Ground-state bootstrap of coupled anharmonic modes

On the whole of ℝ², with ħ = 1, H = ½(p_x² + p_y²) + V and
  V = −x² + 0.25x⁴ + 0.5y² + y⁴ − 0.25x³ − 0.5xy.
Bound the ground energy E₀ on both sides.

Bounds, including derived ones, are rounded outwards (lower ones down, upper ones up). Widths, growth factors and percentages come from the printed numbers, and keep two significant digits.

The partial derivatives of V are
  V_x = x³ − 0.75x² − 2x − 0.5y
  V_y = 4y³ − 0.5x + y
Stationarity, ⟨[H, O]⟩ = 0, gives
  O = xp_x: ⟨p_x²⟩ = ⟨x⁴⟩ − 0.75⟨x³⟩ − 2⟨x²⟩ − 0.5⟨xy⟩
  O = yp_y: ⟨p_y²⟩ = 4⟨y⁴⟩ − 0.5⟨xy⟩ + ⟨y²⟩
  O = p_x: ⟨x³⟩ − 0.75⟨x²⟩ − 2⟨x⟩ − 0.5⟨y⟩ = 0
  O = p_y: 4⟨y³⟩ − 0.5⟨x⟩ + ⟨y⟩ = 0
So E₀ = ⟨ε⟩, with ε = 0.75x⁴ + 3y⁴ − 0.625x³ − 2x² − xy + y².

Every state has ⟨O†O⟩ ≥ 0, and the ground state also has ⟨O†[H, O]⟩ ≥ 0, as O cannot lower its energy. For O = ∂_x + W, with a polynomial W, these are ⟨P⟩ ≥ 0 and ⟨N⟩ ≥ 0, where
  P = xV_x + W² − W_x, N = ½V_xx − 2WV_x + 0.5|∇W|², and likewise in the other variables.

From below:
  O = ∂_x − 1.3 − 0.1x − 0.3y + 0.5x² + 0.1y²: P₁ = 1.25x⁴ + 0.1x²y² + 0.01y⁴ − 0.85x³ − 0.3x²y − 0.02xy² − 0.06y³ − 3.29x² − 0.44xy − 0.17y² − 0.74x + 0.78y + 1.79
  O = ∂_y − 0.2 − 0.3x + 1.6y + 0.1x² + 0.1y²: P₂ = 0.01x⁴ + 0.02x²y² + 4.01y⁴ − 0.06x³ + 0.32x²y − 0.06xy² + 0.32y³ + 0.05x² − 1.46xy + 3.52y² + 0.12x − 0.84y − 1.56
  ε − 0.5P₁ − 0.5P₂ = 0.12x⁴ − 0.06x²y² + 0.99y⁴ − 0.17x³ − 0.01x²y + 0.04xy² − 0.13y³ − 0.38x² − 0.05xy − 0.675y² + 0.31x + 0.03y − 0.115
This equals −0.8 + vᵀGv, where the positive pivots of G's Gaussian elimination show that it is a sum of squares:
  v = (y², x², y, x, 1), G = [0.99, −0.03, −0.065, 0.02, −0.39; −0.03, 0.12, −0.005, −0.085, −0.23; −0.065, −0.005, 0.105, −0.025, 0.015; 0.02, −0.085, −0.025, 0.08, 0.155; −0.39, −0.23, 0.015, 0.155, 0.685], pivots ≈ 0.99, 0.12, 0.10, 0.012, 0.013
Hence E₀ ≥ −0.8.

From above:
  O = ∂_x + 1.6x: N₃ = −3.2x⁴ + 2.4x³ + 7.9x² + 1.6xy − 0.75x + 0.28
  O = ∂_y + 2.6y: N₄ = −20.8y⁴ + 2.6xy + 0.8y² + 3.88
  −ε − 0.24N₃ − 0.21N₄ − 0.02V_x + 0.02V_y = 0.018x⁴ + 1.368y⁴ + 0.029x³ + 0.08y³ + 0.119x² + 0.07xy − 1.168y² + 0.21x + 0.03y − 0.882
This equals −1.3 + vᵀGv:
  v = (y², x², y, x, 1), G = [1.368, 0, 0.04, 0, −0.6; 0, 0.018, 0, 0.0145, 0; 0.04, 0, 0.032, 0.035, 0.015; 0, 0.0145, 0.035, 0.119, 0.105; −0.6, 0, 0.015, 0.105, 0.418], pivots ≈ 1.4, 0.018, 0.031, 0.068, 0.052
Hence E₀ ≤ 1.3.

Give weight 1 to x and y and weight 2 to each momentum. Both conditions, for all O up to a total weight, and stationarity, for products of two such O, form a semidefinite program in the moments. Its least and greatest ⟨H⟩ bound E₀, and its duals are checked exactly. The width between the bounds is relative to the zero-point energy, E₀ − min V ≈ 2.05.

constraints | free moments | lower | upper | width | seconds
⟨V⟩ with position moments only | 14 | −2.3556 | none | — | 0.02
weight 2, without ⟨O†[H, O]⟩ ≥ 0 | 11 | −0.69 | none | — | 0.03
weight 2 (8 operators) | 17 | −0.69 | 1.08 | 0.86 | 0.04
weight 3 (16 operators) | 35 | −0.325 | 0.56 | 0.43 | 0.1
weight 4 (30 operators) | 52 | −0.30771 | −0.249 | 0.029 | 0.6
weight 5 (50 operators) | 85 | −0.3072958 | −0.30710 | 9.6×10⁻⁵ | 3
weight 6 (80 operators) | 115 | −0.30728810 | −0.30728783 | 1.3×10⁻⁷ | 13

Trial states give E₀ ≤ −0.3022 (Hartree product) and E₀ ≤ −0.30728803 (44 oscillator states a variable). The bootstrap's upper bound passes the first at weight 5.

With constraints left out at weight 5, each bound's distance from the opposite end of the best interval, [−0.30728810, −0.30728803], grows by the factor in brackets:

restriction | lower | upper
momenta appear in no product | −0.3131 (×750) | 0.89 (×6400)
no product of two momenta | −0.30741 (×16) | −0.20 (×570)
⟨O†O⟩ only without momenta | −0.30752 (×30) | −0.290 (×92)
⟨O†O⟩ only to weight 4 | −0.30747 (×23) | −0.3011 (×33)
no O of weight 5 acts on x | −0.30767 (×49) | −0.250 (×300)

The same constraints bound other means. The further columns are uncertified.

mean of | certified at weight 5 | a loose optimum at weight 2, without ⟨O†[H, O]⟩ ≥ 0 | Hartree product state
x | [1.60340, 1.60397] | 0.37 | 1.61
y | [0.20722, 0.20730] | 0.033 | 0.21
x² | [2.8692, 2.8704] | 2.43 | 2.88
y² | [0.29249, 0.29252] | 0.39 | 0.29
xy | [0.35297, 0.35313] | 0.41 | 0.34
x⁴ | [10.9620, 10.9666] | 7.11 | 10.99
p_x² | [0.9501, 0.9512] | 0.13 | 0.96

The covariance of x and y is in [0.02046, 0.02088], so they are correlated. A Gaussian with variances 0.24 and 0.24, centred at (1.6, 0.2), gives E₀ ≤ −0.2551, above the best upper bound by 2.5% of the zero-point energy. The harmonic approximation min V + ½Σω, with min V ≈ −2.356 and ω ≈ 1.92, 2.43, gives −0.181, which is provably too high.